A waveguide of width 4 with one bulge

x | 0 | 3 | 7 | 8 | 9 | 13 | 16 | 18
ceiling | 4 | 6 | 8 | 7 | 4 | 3 | 2 | 4
floor | 0 | 0 | 0 | 0 | 0 | 0 | 0 | 0

Two hard walls run straight between these heights, and level beyond them. Bound the eigenvalues λₙ of −∇² below the continuum.

Bounds are rounded outwards (lower ones down, upper ones up), and all levels with the potential V are rounded down. Gaps and percentages come from the printed numbers, and those over 300% keep two significant digits.

The continuum's edge is π²/16 = 0.6168503. A cross-section of width w costs at least V = π²/w², so the lowest level of −f″ + Vf is a lower bound. Trial states f(x) times the local transverse ground state instead see W = V + (π²(a² + ab + b²)/3 + (a − b)²/4)/w², where a and b are the floor's and ceiling's slopes. So every level of −f″ + Wf is an upper bound (Born–Huang).

x | w | a, b | Ww²
0 to 3 | 4 to 6 | 0, 2/3 | 31π²/27 + 1/9 = 11.44
3 to 7 | 6 to 8 | 0, 1/2 | 13π²/12 + 1/16 = 10.75
7 to 8 | 8 to 7 | 0, −1 | 4π²/3 + 1/4 = 13.41
8 to 9 | 7 to 4 | 0, −3 | 4π² + 9/4 = 41.73
9 to 13 | 4 to 3 | 0, −1/4 | 49π²/48 + 1/64 = 10.09
13 to 16 | 3 to 2 | 0, −1/3 | 28π²/27 + 1/36 = 10.26
16 to 18 | 2 to 4 | 0, 1 | 4π²/3 + 1/4 = 13.41

At the energy edge − κ², the solution that decays on the left starts with f′/f = κ. By Sturm, a level lies lower exactly if f has a node or ends with f′/f < −κ. In unit steps, integrate with each step's least V at κ = 0.59, and with its largest W at κ = 0.46. The integration carries unrounded values.

to x | w there | least V | f′/f | largest W | f′/f
1 | 14/3 | 0.453 | 0.491 | 0.715 | 0.523
2 | 16/3 | 0.347 | 0.384 | 0.525 | 0.425
3 | 6 | 0.274 | 0.281 | 0.402 | 0.296
4 | 13/2 | 0.234 | 0.191 | 0.299 | 0.142
5 | 7 | 0.201 | 0.102 | 0.255 | −0.015
6 | 15/2 | 0.175 | 0.005 | 0.219 | −0.216
7 | 8 | 0.154 | −0.113 | 0.191 | −0.583
8 | 7 | 0.154 | −0.263 | 0.274 | −1.846
9 | 4 | 0.201 | −0.454 | 2.608 | node
10 | 15/4 | 0.617 | −0.239 | 0.718 | –
11 | 7/2 | 0.702 | 0.178 | 0.824 | –
12 | 13/4 | 0.806 | 0.552 | 0.955 | –
13 | 3 | 0.934 | 0.757 | 1.121 | –
14 | 8/3 | 1.097 | 0.883 | 1.443 | –
15 | 7/3 | 1.388 | 1.035 | 1.885 | –
16 | 2 | 1.813 | 1.224 | 2.566 | –
17 | 3 | 1.097 | 0.954 | 3.352 | –
18 | 4 | 0.617 | 0.682 | 1.490 | –

The first ends above −0.59 with no node, so no level is below 0.2687. The second has a node, so λ₁ ≤ 0.4053. These and finer steps give these levels, where with V only the first is a bound:

step | levels with V | with W
1 | 0.2768, 0.5077 | 0.3989
1/4 | 0.2943, 0.5375 | 0.3680
1/32 | 0.3003, 0.5475 | 0.3604

Cutting off a lead 1.5 widths down with a Robin wall of coefficient κ leaves a tail that costs at least its threshold minus κ². So λₙ is at least the smaller of that and the cut region's n-th level, which finite elements bound by Lehmann–Goerisch. The same functions, with tails that decay at the rate κ, give upper bounds. Binding is the edge minus the upper bound.

n | κ | lower | upper | binding/edge | gap/binding
1 | 0.5242 | 0.341962 | 0.341966 | 44.6% | 0.0015%
2 | 0.1255 | 0.601055 | 0.601079 | 2.56% | 0.15%

Neumann cuts at x = 0 and 18 leave level 3 at or above 0.8305, so exactly two levels lie below the edge. Of the binding energies of the first two, in steps of 1/32, V gives 115% and 440%, and W gives 93% and nothing.